Quantum free energy of a uniaxial quartic trap at T = 1/2

With ħ and Boltzmann's constant 1, H = (p_x² + p_y² + p_z²)/2 + V on the whole of space, and V = 2x² + 2y² − z² + (x² + y² + z²)². Bound F = −T ln Z, where Z = tr e^(−H/T).

Bounds are rounded outwards (lower ones down, upper ones up), and the gaps between them come from the printed numbers, unless stated otherwise.

Expanded, V = x⁴ + 2x²y² + 2x²z² + y⁴ + 2y²z² + z⁴ + 2x² + 2y² − z².

Take a Gaussian state centred at 0 with covariances [7/40, 0, 0; 0, 7/40, 0; 0, 0, 3/10] in position and [13/9, 0, 0; 0, 13/9, 0; 0, 0, 8/9] in momentum. By Wick, ⟨x⁴⟩ = 147/1600, ⟨x²y²⟩ = 49/1600, ⟨x²z²⟩ = 21/400, ⟨y⁴⟩ = 147/1600, ⟨y²z²⟩ = 21/400, ⟨z⁴⟩ = 27/100, ⟨x²⟩ = 7/40, ⟨y²⟩ = 7/40 and ⟨z²⟩ = 3/10, so ⟨H⟩ = 17/9 + 147/1600 + 49/800 + 21/200 + 147/1600 + 21/200 + 27/100 + 7/20 + 7/20 − 3/10 = 217/72. The covariances' product has eigenvalues (n + ½)² = 91/360, 91/360, 4/15, and those Bose occupations give the entropy S = Σ[(n + 1)ln(n + 1) − n ln n] ≈ 0.1221. Any state has ⟨H⟩ − TS ≥ F (Gibbs–Bogoliubov), so F ≤ 2.9529.

Oscillator states |n,m,l⟩ of frequencies 11/4, 11/4 and 7/4 have ⟨H⟩ ≈ 0.19835n² + 0.26446nm + 0.41558nl + 0.19835m² + 0.41558ml + 0.48980l² + 2.6406n + 2.6406m + 1.2090l + 2.9712, whose lowest values are 2.971, 4.670, 5.810, 5.810, 7.348, 7.925, 7.925. By Peierls's inequality their Boltzmann factors sum to at most Z, so all those with n, m, l ≤ 9 together give F ≤ 2.9514.

From below, V = (11/3)x² + (11/3)y² + (2/3)z² − 25/36 + P with P = (x² + y² + z² − 5/6)² ≥ 0. Dropping P lowers every level, and leaves a harmonic well with floor −25/36 and ω² = 4/3, 22/3, 22/3. The floor plus Σ T ln(2 sinh(ω/2T)), about −0.69444 + 0.52505 + 1.35178 + 1.35178, gives F ≥ 2.5341.

Another split, picked for its gap in a larger basis, is V = 8x² + 8y² + 5z² − 9 + P with P = (x² + y² + z² − 3)². Now keep P, and let Π project on the harmonic well's states of few quanta. The levels of ΠHΠ bound F from above. Replacing P by the smaller PΠ(ΠPΠ)⁻¹ΠP (Bazley–Fox) bounds it from below, and changes only finitely many harmonic levels, so the rest sum exactly. Gaps are relative to the estimated mean energy above V's minimum, Δ ≈ 3.28.
quanta | states | F ≥ | F ≤ | gap/Δ | time
1 | 4 | 1.964 | 3.393 | 44% | 0.01 s
2 | 10 | 2.870 | 2.952 | 2.5% | 0.01 s
3 | 20 | 2.909 | 2.935 | 0.79% | 0.01 s
4 | 35 | 2.9156 | 2.9170 | 0.043% | 0.02 s
6 | 84 | 2.91577 | 2.91607 | 0.0091% | 0.07 s
8 | 165 | 2.915807 | 2.915819 | 0.00037% | 0.3 s
11 | 364 | 2.9158086 | 2.9158097 | 3.4×10⁻⁵% | 1 s
With 20 states the first levels lie in [2.93, 2.96], [4.51, 4.54], [5.73, 5.76], [5.73, 5.76], [6.39, 7.35], [7.30, 8.13], [7.30, 8.13]. With the first split, 84 states would leave an unrounded gap of 0.27% of Δ. That split's harmonic bound beats the first row's lower bound.

These are the bounds on F over a range of temperatures, with each simple method's parameters chosen anew.
T | harmonic: F ≥ | 364 states | Gaussian: F ≤ | Peierls: F ≤
1 | 2.135 | [2.615, 2.616] | 2.684 | 2.671
1/2 | 2.534 | [2.915, 2.916] | 2.953 | 2.952
1/4 | 2.587 | [2.939, 2.940] | 2.974 | 2.971
1/8 | 2.590 | [2.940, 2.941] | 2.974 | 2.971